Two-electron density-matrix bounds for FNS with F–N–S at 180°, (6e, 6o)

The model geometry is Cs, with these bond lengths in Å: N–F 1.38; N–S 1.56. Angle: S–N–F 113°. From there the angle F–N–S is set to 180°. H is the Coulomb Hamiltonian of 6 electrons in the 6 natural orbitals of a ¹A′ CASSCF/def2-SVP solution, with 13 inner orbitals (11 a′, 2 a″) kept full. This finite model is defined by its integrals in double precision, and its lower bounds say nothing about the continuum.

Orbitals (Cs labels; main atomic weights):
1 (a′): σ(N–S); N 2s 53%, S 3p 34%
2 (a′): σ(N–F); F 2p 58%, N 2p 31%
3 (a″): π(N–S); S 3p 53%, N 2p 46%
4 (a″): π*(N–S); N 2p 51%, S 3p 46%
5 (a′): σ*(N–F); F 2p 35%, N 2s 27%, N 2p 22%
6 (a′): σ*(N–S); S 3p 46%, N 2p 29%

The determinant Φ with occupations |222000⟩ lies at −550.8755 hartree. E is H's lowest singlet eigenvalue, in millihartree (mEh) from there, and −E will be called the correlation energy. How closely does each positivity condition bound E, and what does it forbid?

Energy bounds are rounded outwards (lower ones down, upper ones up). The gaps and percentages that follow come from the printed numbers, and are rounded down where marked ≥.

⟨H⟩ is linear in the one- and two-electron density matrices (the moments), so its minimum under conditions that every state obeys is a lower bound, here certified in interval arithmetic. The minimizing moments are called the optimum. With annihilators a, occupations n = a†a and their total N, ⟨B†B⟩ ≥ 0 for any linear combination B of monomials aa (D), a†a† (Q) or a†a (G). For aaa (T1) or a†aa (T2), the three-electron terms cancel in ⟨B†B + BB†⟩ ≥ 0. The moments are spin-invariant, and obey the sum rules ⟨X(N − 6)⟩ = ⟨XS_z⟩ = 0 for X = 1 or a†a. So the 6 electrons form 6 singlet and 9 triplet pairs, as do the 6 holes. The 204 distinct moments fill blocks of these sizes.
operators | A′ | A″
D, Q, spin 0 | 13 | 8
D, Q, spin 1 | 7 | 8
G, spin 0 | 20 | 16
G, spin 1 | 20 | 16
T1, spin 1/2 | 36 | 34
T1, spin 3/2 | 8 | 12
T2, spin 1/2 | 112 | 104
T2, spin 3/2 | 44 | 46

H couples Φ by V = 156 mEh to a function with occupations |220200⟩ that lies Δ = 555 above it, so those two alone reach about Δ/2 − √(V² + Δ²/4) = −41. Full CI (95 ¹A′ functions) gives a state Ψ with the leading weights |222000⟩ 0.908, |220200⟩ 0.044, |202020⟩ 0.019, |121101⟩ 0.0069, |121110⟩ 0.0065, |211101⟩ 0.0028 and occupations 1.975, 1.948, 1.889, 0.112, 0.055, 0.021. Ψ proves E ≤ −117.062 and is numerically exact, so a lower bound's gap to that is its own slack. Among cheaper upper bounds, CISD (31 functions) gives −110.3, CISDT (64 functions) gives −111.1 and CISDTQ (89 functions) gives −116.951.

In the ladder, Pauli caps each spin orbital at one electron. An eigenvalue is the least value of a condition's mean square over B with coefficients of norm 1, and the last column has those below −10⁻⁵ of the next two conditions, at each optimum.
conditions | E ≥ | gap | gap over −E | seconds | eigenvalues
D | −2447 | 2329.938 | 1990% | 0.07 | Q −2.0, G −5.9
D+Pauli | −1601 | 1483.938 | 1268% | 0.06 | Q −1.0, G −3.6
DQ | −427 | 309.938 | 265% | 0.1 | G −0.98, T1 −0.21
DG | −133.00 | 15.938 | 14% | 0.1 | Q −0.036, T1 −0.033
DQG | −128.38 | 11.318 | 9.7% | 0.2 | T1 −0.011, T2 −0.014
DQG+T1 | −119.66 | 2.598 | 2.2% | 0.3 | T2 −0.0023
DQG+T2 | −117.456 | 0.394 | 0.34% | 1.0 | T1 −0.00002
DQG+T1+T2 | −117.455 | 0.393 | 0.34% | 1.3 | –

D alone lets orbital 2 [σ(N–F)] hold 2.88 electrons, and Pauli closes 36% of the D gap.

The D+Pauli optimum violates Q, for example on orbital 1 [σ(N–S)]. For B = a†₁↑a†₁↓, B†B = (1−n₁↑)(1−n₁↓) = 1 − n₁↑ − n₁↓ + n₁↑n₁↓ has the mean 0.004 in Ψ, but −0.671 in that optimum. In all, Q closes 79% of the D+Pauli gap. Imposing this inequality alone gives E ≥ −1510, or 7.8% of the gain from Q.

The DQ optimum violates G, for example on orbitals 1 [σ(N–S)], 3 [π(N–S)], 4 [π*(N–S)] and 5 [σ*(N–F)]. Take B₁ = a†₄↑a₃↑, B₂ = a†₁↑a₅↑ and B₃ = a†₃↓a₄↓.
rounded mean of | Ψ | DQ
B₁†B₁ = n₃↑(1−n₄↑) = n₃↑ − n₃↑n₄↑ | 0.941 | 0.906
B₂†B₂ = (1−n₁↑)n₅↑ = n₅↑ − n₁↑n₅↑ | 0.004 | 0.095
B₃†B₃ = (1−n₃↓)n₄↓ = n₄↓ − n₃↓n₄↓ | 0.053 | 0.094
B₁†B₂ = a†₃↑a₄↑a†₁↑a₅↑ = −a†₁↑a†₃↑a₅↑a₄↑ | −0.017 | −0.206
B₁†B₃ = a†₃↑a₄↑a†₃↓a₄↓ = a†₃↑a†₃↓a₄↓a₄↑ | −0.206 | −0.314
B₂†B₃ = a†₅↑a₁↑a†₃↓a₄↓ = −a†₃↓a†₅↑a₄↓a₁↑ | 0.005 | −0.001
For B = B₁ + B₂ + 2B₃, the last column gives ⟨B†B⟩ = 0.906 + 0.095 + 4×0.094 − 2×0.206 − 4×0.314 − 4×0.001 = −0.295, against 0.319 in Ψ. In all, G closes 96% of the DQ gap. Imposing this 3×3 block alone gives E ≥ −420, or 2.3% of the gain from G. All of G on these 4 orbitals gives E ≥ −375, or 17% of that gain.

The DG optimum violates Q, for example on orbitals 1 [σ(N–S)], 3 [π(N–S)] and 4 [π*(N–S)]. Take B₁ = a†₄↑a†₄↓, B₂ = a†₃↑a†₃↓ and B₃ = a†₁↑a†₁↓.
rounded mean of | Ψ | DG
B₁†B₁ = (1−n₄↑)(1−n₄↓) = 1 − n₄↑ − n₄↓ + n₄↑n₄↓ | 0.935 | 0.934
B₂†B₂ = (1−n₃↑)(1−n₃↓) = 1 − n₃↑ − n₃↓ + n₃↑n₃↓ | 0.047 | 0.056
B₃†B₃ = (1−n₁↑)(1−n₁↓) = 1 − n₁↑ − n₁↓ + n₁↑n₁↓ | 0.004 | 0.007
B₁†B₂ = a₄↓a₄↑a†₃↑a†₃↓ = a†₃↑a†₃↓a₄↓a₄↑ | −0.206 | −0.218
B₁†B₃ = a₄↓a₄↑a†₁↑a†₁↓ = a†₁↑a†₁↓a₄↓a₄↑ | −0.036 | −0.070
B₂†B₃ = a₃↓a₃↑a†₁↑a†₁↓ = a†₁↑a†₁↓a₃↓a₃↑ | 0.009 | 0.002
For B = B₁ + 3B₂ + 3B₃, the last column gives ⟨B†B⟩ = 0.934 + 9×0.056 + 9×0.007 − 6×0.218 − 6×0.070 + 18×0.002 = −0.191, against 0.104 in Ψ. In all, Q closes 29% of the DG gap. Imposing this 3×3 block alone gives E ≥ −132.56, or 9.5% of the gain from Q. All of Q on these 3 orbitals gives E ≥ −132.52, or 10% of that gain.

The DQG optimum violates T1, for example on orbitals 1 [σ(N–S)], 2 [σ(N–F)], 3 [π(N–S)] and 4 [π*(N–S)]. Take B₁ = a₄↑a₃↑a₂↑ and B₂ = a₄↑a₃↑a₁↑ (braces are anticommutators).
rounded mean of | Ψ | DQG
{B₁†, B₁} = n₂↑n₃↑n₄↑ + (1−n₂↑)(1−n₃↑)(1−n₄↑) = 1 − n₂↑ − n₃↑ − n₄↑ + n₂↑n₃↑ + n₂↑n₄↑ + n₃↑n₄↑ | 0.0026 | 0.0001
{B₂†, B₂} = n₁↑n₃↑n₄↑ + (1−n₁↑)(1−n₃↑)(1−n₄↑) | 0.0004 | −0.0010
{B₁†, B₂} = [n₃↑n₄↑ − (1−n₃↑)(1−n₄↑)]a†₂↑a₁↑ = −(1 − n₃↑ − n₄↑)a†₂↑a₁↑ | 0.0005 | 0.0032
The last column's −0.0010 for B₂ is already impossible, and the cross term makes it worse. For B = B₁ − B₂, ⟨B†B + BB†⟩ = 0.0001 − 0.0010 − 2×0.0032 = −0.0073, against 0.0020 in Ψ. In all, T1 closes 77% of the DQG gap. Imposing this 2×2 block alone gives E ≥ −127.73, or 7.5% of the gain from T1. All of T1 on these 4 orbitals gives E ≥ −127.68, or 8.0% of that gain.

The DQG optimum violates T2, for example on orbitals 1 [σ(N–S)], 2 [σ(N–F)] and 6 [σ*(N–S)]. Take B₁ = a†₂↓a₆↑a₁↑ and B₂ = a†₂↓a₆↑a₂↑.
rounded mean of | Ψ | DQG
{B₁†, B₁} = n₁↑(1−n₂↓)n₆↑ + (1−n₁↑)n₂↓(1−n₆↑) = n₂↓ − n₁↑n₂↓ + n₁↑n₆↑ − n₂↓n₆↑ | 0.0070 | 0.0030
{B₂†, B₂} = n₂↑(1−n₂↓)n₆↑ + (1−n₂↑)n₂↓(1−n₆↑) | 0.0013 | −0.0009
{B₁†, B₂} = [(1−n₂↓)n₆↑ − n₂↓(1−n₆↑)]a†₁↑a₂↑ = −(n₂↓ − n₆↑)a†₁↑a₂↑ | −0.0018 | −0.0038
The last column's −0.0009 for B₂ is already impossible, and the cross term makes it worse. For B = B₁ + B₂, ⟨B†B + BB†⟩ = 0.0030 − 0.0009 − 2×0.0038 = −0.0055, against 0.0047 in Ψ. In all, T2 closes 97% of the DQG gap. Imposing this 2×2 block alone gives E ≥ −127.95, or 3.9% of the gain from T2. All of T2 on these 3 orbitals gives E ≥ −127.62, or 7.0% of that gain.

T2 closes 85% of the DQG+T1 gap. Its eigenvalue −0.0023 at that optimum belongs to B = 0.35 n₅↑a₂↑ + 0.33 n₅↓a₂↑ − 0.31 n₂↓a₂↑ + 0.25 a†₃↑a₄↑a₂↑ + 0.23 a†₃↓a₄↓a₂↑ + …

The optima's moments, here and above, are uncertified. In this selection, n with no arrow counts both spins, and S is an orbital's spin.
rounded mean of | Ψ | DQG+T1+T2 | DQG+T1 | DQG | DQ
n₁ | 1.975 | 1.974 | 1.973 | 1.968 | 1.810
n₂ | 1.948 | 1.947 | 1.945 | 1.946 | 1.811
n₃ | 1.889 | 1.888 | 1.885 | 1.877 | 1.811
n₄ | 0.112 | 0.113 | 0.116 | 0.124 | 0.189
n₅ | 0.055 | 0.056 | 0.059 | 0.057 | 0.191
n₆ | 0.021 | 0.021 | 0.022 | 0.028 | 0.189
a†₄↑a†₄↓a₃↓a₃↑ | −0.206 | −0.206 | −0.209 | −0.214 | −0.314
a†₅↑a†₅↓a₂↓a₂↑ | −0.141 | −0.142 | −0.144 | −0.147 | −0.170
a†₆↑a†₆↓a₁↓a₁↑ | −0.044 | −0.044 | −0.049 | −0.070 | −0.125
S₃·S₄ | −0.008 | −0.008 | −0.009 | −0.006 | −0.003
S₁·S₃ | −0.007 | −0.007 | −0.008 | −0.009 | 0.006

So −117.455 ≤ E ≤ −117.062. CISD provably holds at least 110.3/128.38 ≥ 85.9% of the correlation energy by DQG, and 110.3/117.455 ≥ 93.9% by DQG+T1+T2.